Can H₇⁶⁺ as a piece of the triangular lattice hold together at any size?

Nuclei 1–7, each of charge 1, are fixed in the xy plane at (0,1), (2,1), (3,0), (4,1), (5,0), (6,1) and (8,1), with x in units of 0.5a and y in units of 0.5a√3. An electron in ℝ³, at distances r₁, …, r₇ from them, has H = −½Δ − 1/r₁ − … − 1/r₇ in atomic units. Does its ground energy E(a), plus the nuclear repulsion, ever fall below hydrogen's −0.5? If the charges are multiplied by t, below which t* does some size fall under the scaled atom's −0.5t²?

Bounds are rounded outwards (lower ones down, upper ones up), with coefficients of −1/a² rounded up and sizes after "up to" rounded down. The gap comes from the printed bounds.

The point group C₂v makes the sites within {1,7}, {2,6} and {3,5} equivalent. The repulsion is u/a with u = 9/1 + 4/1.73 + 3/2 + 2/2.65 + 2/3 + 1/4, which with exact distances is between 14.4 and 14.5. So H₇⁶⁺ can be bound only where B = a(−0.5 − E) exceeds u.

Large a. For any vector field F, ‖∇ψ + Fψ‖² ≥ 0 shows that E is above the least value of W = potential + ½div F − ½F². Take F radial, of size Z(1 − r²/(0.5a)²), within 0.5a of each nucleus Z, and zero elsewhere. There the other charges Z′, at distances xa, attract by at most Φ/a + Gr/a², with Φ = Σ Z′/x and G = Σ Z′/(x(x − 0.5)). So W ≥ −Z²/2 − Φ/a − Gr/a² + (Z²r²/2 − 2Zr)/(0.5a)². Minimizing over r leaves −Z²/2 − Φ/a − (2 + 0.25G/Z)²/(0.5a²). Outside, W is harmonic, and it jumps up on leaving a sphere, so it is no lower. With exact distances and Φ and G rounded up, E is above the least of these:
site 1: Φ = 1/1 + 1/1.73 + 1/2 + 1/2.65 + 1/3 + 1/4 ≈ 3.04 and G = 1/(1×0.5) + 1/(1.73×1.23) + 1/(2×1.5) + 1/(2.65×2.15) + 1/(3×2.5) + 1/(4×3.5) ≈ 3.19, giving −0.5 − 3.04/a − 15.7/a²;
site 2: Φ = 3/1 + 1/1.73 + 1/2 + 1/3 ≈ 4.42 and G = 3/(1×0.5) + 1/(1.73×1.23) + 1/(2×1.5) + 1/(3×2.5) ≈ 6.94, giving −0.5 − 4.42/a − 28/a²;
site 3: Φ = 3/1 + 2/1.73 + 1/2.65 ≈ 4.54 and G = 3/(1×0.5) + 2/(1.73×1.23) + 1/(2.65×2.15) ≈ 7.12, giving −0.5 − 4.54/a − 28.6/a²;
site 4: Φ = 4/1 + 2/2 ≈ 5 and G = 4/(1×0.5) + 2/(2×1.5) ≈ 8.67, giving −0.5 − 5/a − 34.8/a².

Small a. E rises with a (Lieb–Simon) from the united atom's −24.5, so B ≤ u up to a = 14.4/24 ≥ 0.6. Birman–Schwinger floors carry that on. They keep 3 shells of Sturmians a site, and overstate the attraction by giving all later shells the next one's strength, 1/4:
E(0.6) ≥ −7.71 covers a ≤ 14.4/7.21, so up to 1.9.
E(1.9) ≥ −3.74 covers a ≤ 14.4/3.24, so up to 4.4.
From 4.4 on, the large-a formula gives B ≤ 13.0 ≤ 14.4. So no size of this H₇⁶⁺ is bound. With 1 and 2 shells the steps only get to 1.9 and 3.5. It takes 2 steps with 3 shells (60 ms) and 2 steps with 4 shells (70 ms).

Charges times t, at size a/t, have t² times the energy and t³ times the repulsion, so t* = sup B/u. (Below it the cluster beats one atom and bare nuclei, though it may still break up in other ways.) The floors below use 11 shells, or where starred Neumann bracketing with a sphere around each nucleus. Between rows E rises, and a²E lies above its chord, being a minimum of functions linear in a. That gives a ceiling on B throughout the stretch from the row before. The last column, from Gaussians, is uncertified.
a | E ≥ | B ≤ | B ≤, throughout | B ≈
0.5 | −8.542 | 4.03 | 4.28 | 4.02
1 | −5.332 | 4.84 | 4.84 | 4.83
1.5 | −3.939 | 5.16 | 5.16 | 5.15
2 | −3.150 | 5.30 | 5.30 | 5.29
2.5 | −2.640 | 5.35 | 5.36 | 5.33
3 | −2.285 | 5.36 | 5.37 | 5.33
4 | −1.827 | 5.31 | 5.37 | 5.24
5 | −1.559 | 5.30 | 5.33 | 5.14
6 | −1.400 | 5.40 | 5.40 | 5.06
8 | −1.242 | 5.94 | 5.94 | 5.02
10 | −1.172 | 6.72 | 6.72 | 5.01
12 | −1.131* | 7.58 | 7.58 | 5.00
15 | −0.9706* | 7.06 | 7.58 | 5.00
Beyond 15, the large-a formula gives B ≤ 7.32. At a = 2.5 a Sturmian trial function has E ≤ −2.621, so B reaches 5.3. The ceiling 7.58 comes from 12 ≤ a ≤ 15, where B is really about 5.00, so most of the slack there is in the floors. So 5.3/14.5 ≤ t* ≤ 7.58/14.4, or t* is in [0.365, 0.527], a gap of 44% of the lower end.